Two electrons in a prolate quantum dot

Two electrons in a trap with frequencies 1.5, 1.5 and 1 have the relative Hamiltonian H = p² + ¼[2.25(x² + y²) + z²] + λ/r on ℝ³, in oscillator units, with λ = 6. E₁ ≤ E₂ ≤ … are its singlet levels that are even in z, with angular momentum 0 about that axis.

Bounds, including ρ, are rounded outwards (lower ones down, upper ones up). Gaps come from the printed numbers.

At λ = 0, the levels (i + ½) + 1.5(j + 1), with i even and j = 0, 2, …, begin with 2 at (0, 0), 4 at (2, 0), 5 at (0, 2), 6 at (4, 0), 7 at (2, 2), 8 at (0, 4), 8 at (6, 0) and 9 at (4, 2). The tangent 6/r ≥ 9/2.35 − 3r²/2.35³ takes 0.92465 off each squared trap frequency, leaving modes 0.2745 and 1.1512. So E₁ ≥ 5.118 from 3.8298 + 0.5 × 0.2745 + 1 × 1.1512 and E₂ ≥ 5.667 from 3.8298 + 2.5 × 0.2745 + 1 × 1.1512.

Trial functions are rᵏ Y(l, m = 0) exp(−0.3r²), with θ the angle from the z axis and |l| ≤ k ≤ D. H sends rᵏ to [l(l + 1) − k(k + 1)]rᵏ⁻² + λrᵏ⁻¹ + (1.2k + 1.8)rᵏ + (0.2025 − 0.3125 cos²θ)rᵏ⁺², and between l = 0, 2 and 4, cos²θ has diagonal 1/3, 11/21, 39/77 and couplings √(4/45) and √(16/245).

Levels rise with λ, and if Eₙ₊₁ ≥ ρ, a state with mean η < ρ and variance σ² proves Eₙ ≥ η − σ²/(ρ − η). So start from E₈ ≥ 9, and raise λ while the Ritz value of E₇ (D = 28) stays under that.
λ | Ritz values just below η | η − σ²/(ρ − η) | from here on
1.7 | 6.08, 6.76, 7.73, 8.64 | 8.9539 − (1.5×10⁻¹⁷)/(9 − 8.9539) | E₇ ≥ 8.953
2.4 | 5.23, 6.47, 7.07, 8.02 | 8.9026 − (9.8×10⁻¹⁷)/(8.953 − 8.9026) | E₆ ≥ 8.902
4.5 | 5.03, 6.21, 7.50, 7.99 | 8.8673 − (2.6×10⁻¹⁸)/(8.902 − 8.8673) | E₅ ≥ 8.867
6 | 5.77, 6.89, 8.12 | 8.6239 − (3.2×10⁻¹⁸)/(8.867 − 8.6239) | E₄ ≥ 8.623

At λ = 6, take ρ = 8.623. On the lowest three Ritz vectors, each negative eigenvalue μ of H − ρ against (H − ρ)² gives one of Lehmann's lower bounds ρ + 1/μ, from E₃ down. E₁'s gap is relative to its Coulomb shift 3.77.
D | functions | E₃ | E₂ | E₁ | σ² for E₁ | gap | time
4 | 9 | [7.37, 8.27] | [6.74, 6.93] | [5.767, 5.779] | 0.023 | 0.32% | 9 ms
6 | 16 | [7.97, 8.14] | [6.8796, 6.8888] | [5.77385, 5.77424] | 0.0010 | 0.010% | 10 ms
8 | 25 | [8.106, 8.122] | [6.88595, 6.88635] | [5.774081, 5.774093] | 3.2×10⁻⁵ | 0.00032% | 10 ms
12 | 49 | [8.120034, 8.120063] | [6.88626097, 6.88626136] | [5.774089127, 5.774089134] | 1.8×10⁻⁸ | 1.9×10⁻⁷% | 30 ms
Neither 4 nor 5.667 could have served as Temple's ρ for E₁. E₁'s trial state has weights 0.7801, 0.2088, 0.0108, 0.0003 in l = 0, 2, 4, 6, and under 0.0001 in each other l.